Proving the ground-state spin of a triangular prism as a site energy varies

The six sites have one orbital each, and the nine bonds are 1–2–3, 4–5–6, 1–3, 1–4, 2–5, 3–6 and 4–6. The Hamiltonian is H = −t Σ hᵢⱼ + U Σ nᵢ↑nᵢ↓, where hᵢⱼ = Σσ (c†ᵢσ cⱼσ + h.c.) hops along a bond. Here t = −1 and U = 8, so energies are in units of |t|.

Let H(λ) be this Hamiltonian with the energy of sites 1, 2 and 3 lowered by λ. E(S) is the finite model's lowest energy with six electrons and total spin S. Which spin is lowest at each point of 3 ≤ λ ≤ 6?

Lower bounds are rounded down, intervals where the spin is proved are rounded inwards, and those that contain a crossing outwards. Percentages come from the printed intervals.

Values on a grid prove nothing in between, but each E is a minimum of functions linear in λ, and so is concave. It therefore lies above the chord through any two lower bounds, between their points, and below the straight line ⟨H(λ)⟩ of any one trial state, whose slope is that state's occupation of the shifted sites, with a minus sign. The lower bounds below come from verified Cholesky factorizations (the numbers of multiplets are 175 for S = 0 and 189 for S = 1; 0.1 s in all), and the lines from the lowest state at each point, rounded upwards.

λ | E(0) ≥ | line above E(0) | E(1) ≥ | line above E(1) | other spins ≥
3 | −11.4325 | −2.1591 − 3.0911λ | −11.1708 | −1.7629 − 3.1359λ | −10.3758
4.9 | −17.4166 | −1.592 − 3.2294λ | −17.3997 | −0.3293 − 3.4837λ | −16.4008
5 | −17.7401 | −1.5332 − 3.2413λ | −17.7494 | −0.1949 − 3.5108λ | −16.7303
6 | −21.0572 | −0.5963 − 3.4101λ | −21.3869 | 1.1011 − 3.7479λ | −20.1345

The lines above E(0) from λ = 3 and 4.9 meet at λ ≈ 4.10051, at a height of −14.8342. The nearest rival chord, under E(1), is at −14.7787 there and clears both ends too, so S = 0 on that whole interval. Between λ = 4.9 and 5, the chord under E(1) minus the line −1.592 − 3.2294λ above E(0) goes from 0.01636 to −0.0104, which gives S = 0 from 4.9 up to 4.961. Between λ = 5 and 4.9, the chord under E(0) minus the line −0.1949 − 3.5108λ above E(1) goes from 0.0088 to −0.01878, which gives S = 1 from 5 down to 4.969. The points were chosen one at a time, each near the middle of a long stretch that was still open. Using every interval's chords and the lines from its two ends, they decide this much:

point added | proved | share of the range left open
3 and 6 | S = 0 on (3, 3.83); S = 1 on (5.4, 6) | 52%
5 | S = 0 on (3, 4.79); S = 1 on (4.98, 6) | 6.3%
4.9 | S = 0 on (3, 4.962); S = 1 on (4.969, 6) | 0.23%

The singlet and the triplet cross somewhere in 4.962 ≤ λ ≤ 4.969. At λ = 5 their lines' slopes are −3.2413 and −3.5108, so raising λ favours the triplet.